The spinless Salpeter equation for two massless quarks in a Coulomb-plus-square-root potential

In the continuum in three dimensions (ħ = c = 1, r in GeV⁻¹), H = 2|p| + V(r), with V = −0.35/r + 0.7√r. Bound the lowest level E for ℓ = 0, 1 and 3. Gaps are relative to the kinetic energy.

Bounds are rounded outwards (lower ones down, upper ones up). Gaps and other percentages come from the printed numbers.

Two local substitutes for the root give lower bounds. One is Herbst's inequality, which in the sector ℓ is |p| ≥ C/r with C = 2Γ(ℓ/2 + 1)²/Γ(ℓ/2 + ½)². The other uses that the square root is operator monotone: for any φ(r), p² ≥ M = φ′ + (2ℓ + 2)φ/r − φ², so H ≥ V + 2√M if M ≥ 0. From above, the root lies below each tangent (p² + μ²)/(2μ), which gives a Schrödinger operator, and Ritz's method can take it exactly in momentum space. All bounds are proved in interval arithmetic. Brackets show the gap to the best bound on the other side.

For ℓ = 0, where the kinetic energy is about 0.769 (uncertified):
- With C = 2/π, V + 2C/r ≥ 1.4507, with its minimum at r ≈ 1.9, so E ≥ 1.450 (50%).
- φ = 0.5/r gives M = 0.25/r² and E ≥ 1.290 (70%), tightest at r ≈ 1.5.
- φ = 0.08/r + 0.91r/(4 + r²) gives M = 0.0736/r² + 2.5844/(4 + r²) − 2.6481r²/(4 + r²)² and E ≥ 1.609 (29%), tightest at r ≈ 0.32 and 3.0.
- The best φ solves a Klein–Gordon problem: a validated node count shows p² ≥ max(1.687 − V, 0)²/4, so E ≥ 1.687 (19%).
- The tangent μ = 0.39 adds 0.39 to the level of p²/0.39 + V, at most 1.5376, so E ≤ 1.928 (31%).
- The radial function e^(−0.45r) has ⟨V⟩ ≈ 1.0686 and ⟨p²⟩ = 0.2025, so Jensen's inequality would put its kinetic term below 0.9000. Its momentum density, ∝ p²/(p² + 0.2025)⁴, gives about 0.7639, so E ≤ 1.833 (19%).
- Polynomials of 4, 6 and 8 terms times e^(−0.6r) give E ≤ 1.83242, 1.83211 and 1.83204 (1 s).
So 1.687 ≤ E ≤ 1.83204, a gap of 19%. The last Ritz step gained under 0.1% of that.

For ℓ = 1, where the kinetic energy is about 0.863 (uncertified):
- With C = π/2, V + 2C/r ≥ 2.0978, with its minimum at r ≈ 4.0, so E ≥ 2.097 (28%).
- φ = 1.5/r gives M = 2.25/r² and E ≥ 2.061 (33%), tightest at r ≈ 3.9.
- φ = 2.98/r − 2.53e^(−0.5r) gives M = 0.0596/r² + 4.9588e^(−0.5r)/r + 1.265e^(−0.5r) − 6.4009e^(−r) and E ≥ 2.254 (10%), tightest at r ≈ 2.4 and 5.5.
- φ = 0.9/r − 0.78e^(−0.5r) + 0.132r e^(−0.2r) gives M = 1.89/r² + 0.4224e^(−0.2r) − 0.0264r e^(−0.2r) − 0.017424r²e^(−0.4r) − 1.716e^(−0.5r)/r + 0.39e^(−0.5r) + 0.20592r e^(−0.7r) − 0.6084e^(−r) and E ≥ 2.278 (7.4%), tightest at r ≈ 2.1 and 5.6.
- The best φ gives E ≥ 2.305 (4.3%).
- The tangent μ = 0.44 adds 0.44 to the level of p²/0.44 + V, at most 1.9643, so E ≤ 2.405 (12%).
- The radial function r e^(−0.48r) has ⟨V⟩ ≈ 1.4741 and ⟨p²⟩ = 0.2304, so Jensen's inequality would put its kinetic term below 0.9600. Its momentum density, ∝ p⁴/(p² + 0.2304)⁶, gives about 0.8692, so E ≤ 2.344 (4.5%).
- Polynomials of 4, 6 and 8 terms times r e^(−0.5r) give E ≤ 2.34171, 2.34171 and 2.34170 (1.1 s).
So 2.305 ≤ E ≤ 2.34170, a gap of 4.3%. The last Ritz step gained under 0.1% of that.

For ℓ = 3, where the kinetic energy is about 1.04 (uncertified):
- With C = 9π/8, V + 2C/r ≥ 2.811, with its minimum at r ≈ 7.2, so E ≥ 2.81 (15%).
- φ = 3.5/r gives M = 12.25/r² and E ≥ 2.80 (16%), tightest at r ≈ 7.1.
- φ = 0.32/r + 0.1205r e^(−0.1r) gives M = 2.1376/r² + 1.00738e^(−0.1r) − 0.01205r e^(−0.1r) − 0.01452025r²e^(−0.2r) and E ≥ 2.944 (2.0%), tightest at r ≈ 6.5.
- φ = 0.2/r + 0.1213r e^(−0.1r) + 0.0102r e^(−0.2r) gives M = 1.36/r² + 1.04318e^(−0.1r) − 0.01213r e^(−0.1r) + 0.08772e^(−0.2r) − 0.00204r e^(−0.2r) − 0.01471369r²e^(−0.2r) − 0.00247452r²e^(−0.3r) − 0.00010404r²e^(−0.4r) and E ≥ 2.948 (1.7%), tightest at r ≈ 3.5 and 7.9.
- The best φ gives E ≥ 2.9559 (0.90%).
- The tangent μ = 0.52 adds 0.52 to the level of p²/0.52 + V, at most 2.48662, so E ≤ 3.0067 (4.9%).
- The radial function r³ e^(−0.55r) has ⟨V⟩ ≈ 1.92654 and ⟨p²⟩ = 0.3025, so Jensen's inequality would put its kinetic term below 1.10000. Its momentum density, ∝ p⁸/(p² + 0.3025)¹⁰, gives about 1.04067, so E ≤ 2.9673 (1.1%).
- Polynomials of 4, 6 and 8 terms times r³ e^(−0.6r) give E ≤ 2.965303, 2.965292 and 2.965290 (1.1 s).
So 2.9559 ≤ E ≤ 2.965290, a gap of 0.90%. The last Ritz step gained under 0.1% of that.

The step from ℓ = 0 to ℓ = 1 is therefore between 0.47 and 0.66 GeV.